Lattice gas on the breathing pyrochlore lattice, with V₁, V₂, V₄ and W

The infinite breathing pyrochlore lattice has sites (0,0,0), (2,2,0), (2,0,2), (0,2,2), repeated with periods (5,5,0), (5,0,5) and (0,5,5), with metric R² = x² + y² + z². Each site has an occupation n = 0 or 1, and H = Σ V nᵢnⱼ + Σ W nᵢnⱼnₖ, counting each pair once, with couplings labelled by symmetry class. W acts on every image of the equilateral triangle (−3,0,−3), (−3,−3,0), (0,0,0) (1 per site).

class | R² | example | pairs per site
1 | 8 | (0,0,0) to (2,2,0) | 3/2
2 | 18 | (−3,−3,0) to (0,0,0) | 3/2
4 | 50 | (0,0,0) to (−5,5,0) | 3

Bound the least energy per site E₀ at each density θ from 0 to 1, for (V₁, V₂, V₄, W) = (12, 6, −4, 5), (4, −3, 3, −1) and (−6, 2, 5, −2).

With spatial averages θ = ⟨n⟩, P = ⟨nᵢnⱼ⟩ and T = ⟨nᵢnⱼnₖ⟩, the energy per site is E = (3/2)V₁P₁ + (3/2)V₂P₂ + 3V₄P₄ + WT. An inequality that holds in every state of a small cluster can be averaged over all the cluster's symmetry images. That makes it a linear constraint on these moments in any configuration, periodic or not. Below, a, b, c, … are the values on a cluster's sites, in order, and brackets give the classes of their pairs. Coexisting domains of two structures attain the chord between their points (θ, E). Kanamori's method proves a chord to be E₀ by writing E minus the chord as a sum of nonnegative terms.

For (12, 6, −4, 5), E = 18P₁ + 9P₂ − 12P₄ + 5T. A search of periodic cells suggests these structures, with moments (θ, P₁, P₂, P₄, T):
I: the empty lattice; (0, 0, 0, 0, 0); E = 0
II: particles only where x + z ≡ 4 mod 5 (4-site cell, space group R3m); (1/4, 0, 0, 1/4, 0); E = −3
III: particles only where y ≡ 2 mod 5 (4-site cell, space group Imm2); (1/2, 1/6, 1/6, 1/2, 0); E = −3/2
IV: vacancies only where x − z ≡ 3 mod 5 (4-site cell, space group R3m); (3/4, 1/2, 1/2, 3/4, 1/4); E = 23/4
V: the full lattice; (1, 1, 1, 1, 1); E = 20

On the pair a (0,0,0), b (−5,5,0) [in class 4], L₁ = ⟨b(1−a)⟩ = θ − P₄ ≥ 0.
Chord I–II is exact, as E + 12θ = 12L₁ + 18P₁ + 9P₂ + 5T ≥ 0.
On the regular tetrahedron a (0,−3,−3), b (−3,0,−3), c (−3,−3,0), d (0,0,0) [all pairs in class 2], the integer N = a+b+c+d has ⟨N⟩ = 4θ and ⟨N²⟩ = 4θ + 12P₂, so (N−1)(N−2) ≥ 0 gives L₂ = 1 − 4θ + 6P₂ ≥ 0.
On the regular tetrahedron a (0,0,0), b (2,2,0), c (2,0,2), d (0,2,2) [all pairs in class 1], N = a+b+c+d has ⟨N⟩ = 4θ and ⟨N²⟩ = 4θ + 12P₁, so (N−1)(N−2) ≥ 0 gives L₃ = 1 − 4θ + 6P₁ ≥ 0.
Chord II–III is exact, as E − (6θ − 9/2) = 12L₁ + (3/2)L₂ + 3L₃ + 5T ≥ 0.
On (−3,0,−3), (−3,−3,0), (0,0,0) [all pairs in class 2; abc in T], L₄ = ⟨(1−a)(1−b)(1−c)⟩ = 1 − 3θ + 3P₂ − T ≥ 0.
On the sites of L₃, N = a+b+c+d has ⟨N⟩ = 4θ and ⟨N²⟩ = 4θ + 12P₁, so (N−2)(N−3) ≥ 0 gives L₅ = 3 − 8θ + 6P₁ ≥ 0.
On the regular tetrahedron a (0,−3,−3), b (−3,0,−3), c (−3,−3,0), d (0,0,0), add these lines, whose means follow the arrows:
  a + b + c + d → 4θ
  −2(ab + ac + ad + bc + bd + cd) → −12P₂
  3(abc + abd + acd + bcd) → 12T
Over 2⁴ states the least sum is 0, so L₆ = θ − 3P₂ + 3T ≥ 0.
Chord III–IV is exact, as E − (29θ − 16) = 12L₁ + 7L₄ + 3L₅ + 4L₆ ≥ 0.
On (0,0,0), (2,2,0) [in class 1], L₇ = ⟨(1−a)(1−b)⟩ = 1 − 2θ + P₁ ≥ 0.
On the sites of L₄, ⟨a(1−b)(1−c) + b(1−a)(1−c) + c(1−a)(1−b)⟩ = 3θ − 6P₂ + 3T, so L₈ = θ − 2P₂ + T ≥ 0.
Chord IV–V is exact, as E − (57θ − 37) = 12L₁ + 19L₄ + 18L₇ + 24L₈ ≥ 0.

So at chemical potential μ the ground state has θ = 1/4 for −12 < μ < 6, θ = 1/2 for 6 < μ < 29 and θ = 3/4 for 29 < μ < 57. A linear program at fixed θ also bounds E₀, starting from the range that the one-site moment leaves each term alone (Fréchet's inequalities). The table gives its bound at the θ of II, III and IV as larger clusters are admitted, and the worst gap there, relative to the 47/8 by which III beats a random arrangement with the same θ, which has E = 35/8.

θ | 1/4 | 1/2 | 3/4 | gap
each term alone (Fréchet) | −3 | −6 | 23/4 | 77%
plus L on ≤ 3 sites | −3 | −9/2 | 23/4 | 51%
plus L on ≤ 4 sites | −3 | −3/2 | 23/4 | 0

For (4, −3, 3, −1), E = 6P₁ − (9/2)P₂ + 9P₄ − T. The candidates are:
I: θ = 0, E = 0
VI: particles only at (0,−3,−3), (−3,0,−3), (−3,−3,0), (0,0,0), with periods (10,0,0), (0,10,0), (0,0,10) (16-site cell, space group P-43m); (1/4, 0, 1/4, 0, 1/4); E = −11/8
VII: particles only where y ≡ 0, 7 mod 10 (8-site cell, space group P-4m2); (1/2, 1/6, 1/2, 1/6, 1/2); E = −1/4
VIII: vacancies only at (0,−3,−3), (−3,0,−3), (−3,−3,0), (0,0,0), with periods (10,0,0), (0,10,0), (0,0,10) (16-site cell, space group P-43m); (3/4, 1/2, 3/4, 1/2, 3/4); E = 27/8
V: θ = 1, E = 19/2

On the sites of L₄, ⟨ab(1−c) + ac(1−b) + bc(1−a)⟩ = 3P₂ − 3T, so L₉ = P₂ − T ≥ 0.
Chord I–VI is exact, as E + (11/2)θ = (11/2)L₈ + (13/2)L₉ + 6P₁ + 9P₄ ≥ 0.
On a (−5,2,−3), b (0,0,0), c (−8,2,0), d (−5,5,0), e (0,2,2), f (−5,0,5), add:
  c − (b + e + f) → −2θ
  be → P₁
  −(ad + cd) → −2P₂
  2df + ae + bd + bf → 5P₄
  ef − cf → 0, in a further class 3, with R² = 38
Over 2⁶ states the least sum is −1, so L₁₀ = 1 − 2θ + P₁ − 2P₂ + 5P₄ ≥ 0.
Chord VI–VII is exact, as E − ((9/2)θ − 5/2) = (7/10)L₃ + (19/10)L₈ + (29/10)L₉ + (9/5)L₁₀ ≥ 0.
On a (0,0,0), b (−5,5,0), c (−5,−3,2), d (0,2,2), e (−5,0,5), add:
  −2(a + b + d) → −6θ
  ad → P₁
  −2ce → −2P₂
  2cd + ab + ae + be → 5P₄
  bd − de → 0, in class 3
Over 2⁵ states the least sum is −3, so L₁₁ = 3 − 6θ + P₁ − 2P₂ + 5P₄ ≥ 0.
Chord VII–VIII is exact, as E − ((29/2)θ − 15/2) = (7/10)L₅ + (19/10)L₈ + (29/10)L₉ + (9/5)L₁₁ ≥ 0.
On the sites of L₁, L₁₂ = ⟨(1−a)(1−b)⟩ = 1 − 2θ + P₄ ≥ 0.
Chord VIII–V is exact, as E − ((49/2)θ − 15) = 6L₇ + (11/2)L₈ + (13/2)L₉ + 9L₁₂ ≥ 0.
So θ = 1/4 for −11/2 < μ < 9/2, θ = 1/2 for 9/2 < μ < 29/2 and θ = 3/4 for 29/2 < μ < 49/2.

For (−6, 2, 5, −2), E = −9P₁ + 3P₂ + 15P₄ − 2T. The candidates are:
I: θ = 0, E = 0
IX: particles only at (0,0,0), (2,2,0), (2,0,2), (0,2,2), with periods (10,0,0), (0,10,0), (0,0,10) (16-site cell, space group P-43m); (1/4, 1/4, 0, 0, 0); E = −9/4
X: particles only where y ≡ 0 mod 2 (8-site cell, space group P-4m2); (1/2, 1/2, 1/6, 1/6, 0); E = −3/2
XI: vacancies only at (0,0,0), (2,2,0), (2,0,2), (0,2,2), with periods (10,0,0), (0,10,0), (0,0,10) (16-site cell, space group P-43m); (3/4, 3/4, 1/2, 1/2, 1/4); E = 7/4
V: θ = 1, E = 7

On the sites of L₇, L₁₃ = ⟨b(1−a)⟩ = θ − P₁ ≥ 0.
Chord I–IX is exact, as E + 9θ = 2L₉ + 9L₁₃ + P₂ + 15P₄ ≥ 0.
On (0,0,0), (−5,5,0), (−5,0,5) [all pairs in class 4], (a+b+c−1)(a+b+c−2) ≥ 0 gives L₁₄ = 1 − 3θ + 3P₄ ≥ 0.
On the sites of L₆, add:
  −4(a + b + c + d) → −16θ
  4(ab + ac + ad + bc + bd + cd) → 24P₂
  −3(abc + abd + acd + bcd) → −12T
Over 2⁴ states the least sum is −4, so L₁₅ = 1 − 4θ + 6P₂ − 3T ≥ 0.
On the tetrahedron a (0,0,0), b (−5,5,0), c (0,2,2), d (−5,0,5) [ac in class 1; bc, cd in 3; ab, ad, bd in 4], N = a+b−c+d has ⟨N⟩ = 2θ and ⟨N²⟩ = 4θ − 2P₁ + 6P₄ − 4P₃, so N(N−1) ≥ 0 gives θ − P₁ + 3P₄ − 2P₃ ≥ 0. On the tetrahedron a (5,0,−5), b (0,−3,−3), c (5,−5,0), d (0,0,0) [bd in 2; ab, bc in 3; ac, ad, cd in 4], N = a+b+c+d has ⟨N⟩ = 4θ and ⟨N²⟩ = 4θ + 2P₂ + 6P₄ + 4P₃, so (N−1)(N−2) ≥ 0 gives 1 − 4θ + P₂ + 3P₄ + 2P₃ ≥ 0. Adding these two cancels P₃ and leaves L₁₆ = 1 − 3θ − P₁ + P₂ + 6P₄ ≥ 0.
On a (2,−3,−5), b (5,0,−5), c (2,−5,−3), d (0,−3,−3), e (7,0,−3), f (5,2,−3), g (5,−5,0), k (7,−3,0), l (0,0,0), m (2,2,0), o (5,−3,2), p (2,0,2), add:
  −4(a + b + c + d + e + f + g + k + l + m + o + p) → −48θ
  −2(ac + ad + be + bf + cd + ef + gk + go + ko + lm + lp + mp) → −24P₁
  4(ab + cg + dl + ek + fm + op) → 24P₂
  7(ak + am + bg + bl + ce + cp + df + do + ep + fo + gl + km) → 84P₄
Over 2¹² states the least sum is −18, so L₁₇ = 3 − 8θ − 4P₁ + 4P₂ + 14P₄ ≥ 0.
On a (0,−5,−5), b (2,−3,−5), c (−5,0,−5), d (−3,2,−5), e (2,−5,−3), f (0,−3,−3), g (−3,0,−3), k (−5,2,−3), l (−5,−5,0), m (−3,−3,0), o (0,0,0), p (2,2,0), r (−3,−5,2), s (−5,−3,2), t (2,0,2), u (0,2,2), add:
  6(f + g + m + o) → 24θ
  −2(ab + ae + af + be + bf + cd + cg + ck + dg + dk + ef + gk + lm + lr + ls + mr + ms + op + ot + ou + pt + pu + rs + tu) → −48P₁
  3(ac + al + bd + bp + cl + dp + er + et + ks + ku + rt + su) → 36P₄
  −3(fgm + fgo + fmo + gmo) → −12T
Over 2¹⁶ states the least sum is −6, so L₁₈ = 1 + 4θ − 8P₁ + 6P₄ − 2T ≥ 0.
Chord IX–X is not proved: E − (3θ − 497/162) = (22/81)L₁₄ + (1/9)L₁₅ + (11/27)L₁₆ + (13/27)L₁₇ + (5/6)L₁₈ ≥ 0 falls 11/162 short, at moments (7/18, 53/162, 13/81, 1/18, 11/81) for which no structure was found.
On a (−3,0,−3), b (−5,2,−3), c (−3,−3,0), d (0,0,0), e (−5,−3,2), f (0,2,2), add:
  a + c + d − (b + e + f) → 0
  −(ab + ce + df) → −3P₁
  be + bf + ef → 3P₄
  −acd → −T
Over 2⁶ states the least sum is −1, so L₁₉ = 1 − 3P₁ + 3P₄ − T ≥ 0.
On (5,−5,0), (0,0,0), (2,0,2) [bc in 1; ac in 3; ab in 4], (a+b−c)(a+b−c−1) ≥ 0 gives θ − P₁ + P₄ − P₃ ≥ 0. On the tetrahedron a (5,0,−5), b (0,−3,−3), c (5,−5,0), d (0,0,0) [bd in 2; ab, bc in 3; ac, ad, cd in 4], N = a+b+c+d has ⟨N⟩ = 4θ and ⟨N²⟩ = 4θ + 2P₂ + 6P₄ + 4P₃, so (N−2)(N−3) ≥ 0 gives 3 − 8θ + P₂ + 3P₄ + 2P₃ ≥ 0. Adding these two with weights 2 and 1 cancels P₃ and leaves L₂₀ = 3 − 6θ − 2P₁ + P₂ + 5P₄ ≥ 0.
Chord X–XI is exact, as E − (13θ − 8) = (1/3)L₄ + (5/3)L₁₉ + 2L₂₀ ≥ 0.
Chord XI–V is exact, as E − (21θ − 14) = L₄ + 12L₁₂ + 6L₁₃ + L₁₉ ≥ 0.
So θ = 3/4 for 13 < μ < 21. This leaves out the structures next to an unproved chord.

The searches whose results were kept took 2 s.